The spin of four strongly repelling electrons on a seven-site cluster with 11 bonds

The seven sites have one orbital each, and the 11 bonds are 1–2–3–4–5, 1–4, 2–4, 2–5, 2–6, 2–7, 4–6 and 4–7. The Hamiltonian is H = −t Σ hᵢⱼ + U Σ nᵢ↑nᵢ↓, where hᵢⱼ = Σσ (c†ᵢσ cⱼσ + h.c.) hops along a bond. Here t = −1, so energies are in units of |t|.

This finite Hubbard model holds four electrons, and E(S) is its lowest energy with total spin S. Which spin does the ground state have at large U, and from which U on can that be proved?

Each U that suffices for the proof is rounded up, as are bounds marked ≤. Ratios come from the printed numbers.

The one-electron levels are −2.70156, −1, 0 (four times) and 3.70156. The fully polarized state fills the lowest four, for an energy of −3.7016 at any U. Let T be the hopping, P project on states with no doubly occupied site, and Q = 1 − P. At U = ∞ only PTP is left.

S | multiplets in P | in Q | lowest of T | lowest of PTP
0 | 70 | 126 | −7.4031 | −4.0000
1 | 105 | 105 | −6.4031 | −3.9063
2 | 35 | 0 | −3.7016 | −3.7016

The singlet wins at U = ∞, and since that state feels no repulsion, its energy E* ≈ −4.0000 is an upper bound at every U. For another spin, let γ be the height of PTP above E*, and κ the depth of T below E*, so that Q(H − E*)Q ≥ U − κ. With B = QTP, the Schur complement shows that this spin lies above E* once U > κ + ‖B(PTP − E*)⁻¹B†‖, and more crudely once U > κ + ‖B‖²/γ. For S = 1 the crude value is about 2.4031 + 18.00/0.0937. Keeping all of QHQ gives the exact U at which the spin passes E*. Each value is rounded up and verified (0.06 s in all), and covers every larger U. S = 2 has no states in Q, and stays above E*.

S | κ | γ | ‖B‖² | U that suffices: crude | with the resolvent | with all of QHQ
1 | 2.4031 | 0.0937 | 18.00 | 195 | 59.9 | 55.2

So the ground state is a singlet for every U ≥ 55.2. The crude test asks for 3.5 times that, and the resolvent for 1.09 times. The singlet's own energy is lower at finite U, and an upper bound found at one U holds for all smaller U. Using it in place of E* extends the proof a step at a time.

from U | E(0) ≤ | first other spin to reach it | proved down to U
55.2 | −4.0699 | 1 | 36.8
36.8 | −4.1030 | 1 | 31.7
31.7 | −4.1186 | 1 | 29.7

Together these prove S = 0 for all U ≥ 29.7, and one more step would gain under 3%. Uncertified values of E(S) − E*, for the spins that depend on U, are:

U | S = 0 | S = 1
2 | −1.650 | −1.634
5 | −1.000 | −1.005
10 | −0.472 | −0.551
20 | −0.181 | −0.236
50 | −0.077 | −0.015
100 | −0.039 | 0.057
200 | −0.020 | 0.075

Other electron numbers N < 7 go the same way. Near ties at U = ∞ are left undecided.

N | E* | other S | κ | γ | ‖B‖² | U with the resolvent | with all of QHQ
2 | −4.6235 (S = 0) | 1 | −0.9219 | 0.9219 | 0.00 | 0 | 0
3 | −4.2944 (S = 1/2) | 3/2 | −0.5928 | 0.5928 | 0.00 | 0 | 0
5 | −3.702 (S = 3/2 or 5/2, within 0.01) | – | – | – | – | – | –
6 | −3.7016 (S = 3) | 0 | 3.7015 | 0.7016 | 20.00 | 19.7 | 13.4
6 | the same | 1 | 3.7015 | 0.3293 | 22.88 | 26 | 20.3
6 | the same | 2 | 2.7015 | 0.1602 | 20.00 | 28 | 23.5